A two-dimensional exciton with Rashba coupling in both bands

In effective atomic units, H = ½p² + 1.5(σ_xp_y − σ_yp_x) + 0.75(τ_xp_y − τ_yp_x) − 1/r describes the relative motion at zero total momentum, with Pauli matrices σ and τ for the two carriers and no exchange. Enclose E, the lowest level with J_z = L_z + (σ_z + τ_z)/2 = 0 and odd parity under x → −x combined with σ_xτ_x, in the 2D continuum.

Bounds are rounded outwards (lower ones down, upper ones up), and each ε up to which W ≥ 0 is proved is rounded down. Gaps and percentages come from the printed numbers.

The mirror parity makes the two helicities opposite, so the couplings subtract. Without the attraction, H₀ has in this sector the lowest band ½p² − √((0.75p_y)² + (0.75p_x)²). Its minimum is at |p| = 0.75, where the energy is E₀ = −0.75²/2 = −9/32. Below, a label (m, spin) stands for its normalized projection on the mirror sector, so that m = 0 with ↑↓ has the spinor (|↑↓⟩ − |↓↑⟩)/√2.

Absorbing the coupling into a matrix gauge field costs at most (5.0625 + 5.0625)/2, so the diamagnetic inequality gives E ≥ −2 − 5.0625 = −7.0625. Giving 0.36p² to the attraction puts its lowest level in this sector, n = 1/2, at −2/0.72. Then the band of H₀ − 0.36p² starts at −0.75²/0.56 = −225/224. Together, E ≥ −3.783. From above, the trial function e^(−λr) with n, m, spin = 1/2, 0, ↑↓ has ⟨H⟩ = 0.5λ² − 2λ, and λ = 2 gives E ≤ −2.

To prove E ≥ ε, show that H − ε has no negative eigenvalue. For a share t of the kinetic energy, write H − ε = [t(p² + λ²)/2 − 1/r] + W. The bracket is diagonal in the Sturmians, which are Coulomb functions with the common exponent λ and ⟨1/r⟩ = 1. Its entries are tλn − 1, with n = radial nodes + |m| + ½, so only the first few are negative. If W ≥ 0, then W ≥ WP(PWP)⁻¹PW for any projector P (Aronszajn), and with P on a few Sturmians that leaves a finite matrix. For one function φ, with w = ⟨s, Wφ⟩ on each Sturmian s, the determinant changes sign, so that one negative eigenvalue is lifted, if ⟨φ, Wφ⟩ + Σw²/(tλn − 1) < 0. Sturmians left out of a table have w = 0.

Take t = 0.69, λ = 2.2 and ε = −2.599. Then the band of H₀ − 0.345p² starts at −0.75²/0.62 = −225/248. That is at least ε + tλ²/2 = −0.9292, so W ≥ 0. For the single Sturmian φ with n, m, spin = 1/2, 0, ↑↓,
  Wφ = [0.341/r + 0.179 + 1.5(σ_xp_y − σ_yp_x) + 0.75(τ_xp_y − τ_yp_x)]φ.
The table has each operator's element between s and φ at λ = 1. By scaling, w is their sum with the weights 0.179/2.2 ≈ 0.081364, 1.5 and 0.75, plus 0.341 for s = φ.
s (n, m, spin) | overlap | σ_xp_y − σ_yp_x | τ_xp_y − τ_yp_x | w | tλn − 1 | w²/(tλn − 1)
1/2, 0, ↑↓ | 1/2 | 0 | 0 | 0.3817 | −0.241 | −0.6045
3/2, 0, ↑↓ | −1/2 | 0 | 0 | −0.04068 | 1.277 | 0.0013
3/2, 1, ↓↓ | 0 | √2/2 | −√2/2 | 0.5303 | 1.277 | 0.2202
The last column and ⟨φ, Wφ⟩ = 0.3817 add up to −0.0013 < 0. That lifts the bracket's only negative entry, so E ≥ −2.599.

A mixture φ = Σ c·s does better, at t = 0.58, λ = 2.5 and ε = −2.53. Then the band of H₀ − 0.29p² starts at −0.75²/0.84 = −75/112. That covers ε + tλ²/2 = −0.7175. With ⟨X⟩ for ⟨s, Xφ⟩ at λ = 2.5,
  w = ⟨s, Wφ⟩ = 1.05·n·c − 0.595⟨1⟩ + 1.5⟨σ_xp_y − σ_yp_x⟩ + 0.75⟨τ_xp_y − τ_yp_x⟩.
s (n, m, spin) | c | ⟨1⟩ | ⟨σ_xp_y − σ_yp_x⟩ | ⟨τ_xp_y − τ_yp_x⟩ | w | tλn − 1 | w²/(tλn − 1)
1/2, 0, ↑↓ | 20 | 4.200 | −2.828 | 2.828 | 5.880 | −0.275 | −125.7
3/2, 0, ↑↓ | −1 | −4.600 | 0 | 0 | 1.162 | 1.175 | 1.149
3/2, 1, ↓↓ | −4 | −2.4000 | 14.142 | −14.142 | 5.735 | 1.175 | 27.99
5/2, 0, ↑↓ | 0 | 0.4000 | 2.828 | −2.828 | 1.883 | 2.625 | 1.351
5/2, 1, ↓↓ | 0 | 1.386 | −1.225 | 1.225 | −1.743 | 2.625 | 1.157
Here Σ cw = 93.50 and the last column sums to −94.05. Their total is negative, so E ≥ −2.53.

Now P takes all Sturmians with n ≤ N. The upper bound is Rayleigh–Ritz's in the same shells, with its own λ, and both are checked in interval arithmetic.
N | functions | λ | t | lower | upper | gap/binding | seconds, given λ
1/2 | 1 | 2.3 | 0.66 | −2.597 | −2.00 | 0.27 | 0.007
3/2 | 3 | 2.2 | 0.679 | −2.5220 | −2.505 | 0.0076 | 0.009
5/2 | 5 | 2.2 | 0.678 | −2.51870 | −2.51783 | 3.9e-4 | 0.009
9/2 | 9 | 2.2 | 0.678 | −2.5185627 | −2.5185614 | 5.8e-7 | 0.009
The binding energy obeys 2.2373114 ≤ E₀ − E ≤ 2.2373127, and relative gaps use its lower end. The earlier lower bounds fall short of the best upper one by 203% (diamagnetic inequality), 57% (shared kinetic energy), 3.6% (one-function projection) and 0.51% (mixture).

Perturbation theory from −2 adds −0.5625 (|m| = 1) at second order. Its total, −2.5625, is below the best lower bound by 2.0% of the binding energy.

At N = 5/2 and λ = 2.2, a small t leaves more Sturmians with tλn < 1, and a large t makes W ≥ 0 fail sooner:
t | 1/(tλ) | W ≥ 0 is proved up to ε = | lower
0.07 | 6.49 | −0.472 | none found
0.2 | 2.27 | −0.836 | −2.5262
0.4 | 1.14 | −1.437 | −2.5199
0.678 | 0.670 | −2.515 | −2.51870
0.83 | 0.548 | −3.664 | −3.67

The best Ritz function's moments (uncertified), with the first trial's in brackets, are ⟨1/r⟩ ≈ 4.07 (4.00), ⟨r⟩ ≈ 0.487 (0.500), ⟨σ_xp_y − σ_yp_x⟩ ≈ −1.29 (0), ⟨τ_xp_y − τ_yp_x⟩ ≈ 1.29 (0) and ⟨σ·τ⟩ ≈ −2.45 (−3.00). The weights of abs(m) = 0 and 1 are 0.8630 and 0.1370.

Other levels, bounded the same way:
sector | level | lower | upper | level − E ≥ | ≤
J_z = 0, even mirror parity | 1 | −5.7359 | −5.7358 | −3.2174 | −3.2172
J_z = 1 | 1 | −4.9216 | −4.9215 | −2.4031 | −2.4029
J_z = 2 | 1 | −3.3701 | −3.3700 | −0.8516 | −0.8514

Varying a factor on the coupling:
factor | E₀ | binding at least | at most
0.3 | −0.02531 | 2.0248 | 2.0249
0.7 | −0.1378 | 2.1257 | 2.1258
1 | −9/32 | 2.2373 | 2.2374
1.4 | −0.55125 | 2.4137 | 2.4138